A one-dimensional cluster A₂B with contact forces

The real line holds two bosons A of mass 1 and one particle B of mass 2. H = Σpᵢ²/2mᵢ + Σgᵢⱼδ(xᵢ − xⱼ) over three pairs (ħ = 1), where g(AA) = −3 and g(AB) = −2. Is A₂B stable, and where is the bottom E of its spectrum?

Decimal bounds, including those on the margin of stability, are rounded outwards (lower ones down, upper ones up). Percentages come from the printed bounds.

A pair of reduced mass μ has the cusp exp(−κ|x|), with κ = −μg: κ(AA) = 3 × 1/2 = 3/2 and κ(AB) = 2 × 2/3 = 4/3. So A₂ is bound at −½ × 3/2 × 3 = −9/4 and AB is bound at −½ × 4/3 × 2 = −4/3.

Hall–Post: the internal kinetic energy is the sum of the pairs' relative ones with weights (mᵢ + mⱼ)/4, and each weight divides that pair's energy. That gives E ≥ −(9/4)/(1/2) − 2 × (4/3)/(3/4) = −145/18 ≥ −8.0556.

Barta: E is at least the least Hψ/ψ of any positive ψ. The product ψ of the three cusps cancels every δ, and decays in each gap at the rate a = Σκ of the pairs spanning it. With vᵢ = −∂ᵢ ln ψ/mᵢ, the two orderings up to reflection have
ordering | a | v | Hψ/ψ = −Σ½mv² | probability
AAB | 17/6, 8/3 | −17/6, 1/6, 4/3 | −289/72 − 1/72 − 16/9 = −209/36 | 17/25
ABA | 17/6, 17/6 | −17/6, 0, 17/6 | −289/72 − 289/72 = −289/36 | 8/25
The least value, in ABA, proves E ≥ −289/36 ≥ −8.0278. The probabilities go as 1/Πa, halved for ABA with no separate mirror image, and averaging gives E ≤ −391/60 ≤ −6.5166.

The v need not be a gradient. Squaring ∂ᵢ + mᵢvᵢ proves E ≥ −max Σ½mv² whenever the separation speeds of two neighbours, before and after their exchange, add up to at least −2g: 6 for AA and 4 for AB. The optimum rounds to this, with v reversed and negated in mirror images.
ordering | v | Σ½mv²
AAB | −2.97, 0.03, 1.47 | 6.5718
ABA | −2.56, 0, 2.56 | 6.5536
In AAB, for instance, AA has 2 × 3 = 6 and AB has 1.44 + 2.56 = 4 with ABA. Hence E ≥ −6.5718.

For an upper bound, let the rate in a gap depend freely on the two groups that it separates: a = 2.8 for A–AB and 2.8 for B–A₂.
ordering | probability | v | Σ½mv² | contacts Σga
AAB | 0.6667 | −2.8, 0, 1.4 | 5.880 | −8.4 − 5.6 = −14
ABA | 0.3333 | −2.8, 0, 2.8 | 7.840 | −5.6 − 5.6 = −11.2
The unrounded entries give E ≤ −6.5333, and sums of 3, 8 and 24 such functions, with identical particles told apart and then symmetrized, give −6.5399, −6.5459 and −6.5468 (0.56 s).

Against E ≤ −6.5468, relative gaps are 23% for Hall–Post, 23% for Barta and 0.28% for the unrounded v, whose bound is −6.5652 (6 ms). Uncertified, the optimum's multipliers (and the trial state) give probability 0.636 (0.653) to AAB and 0.364 (0.347) to ABA, while ⟨δ⟩ is 1.89 (1.87) for AA and 1.87 (1.87) for AB.

Thresholds are −9/4 for B + A₂ and −4/3 for A + AB. So A₂B is stable, by at least 4.2968 and at most 4.3152, against B + A₂.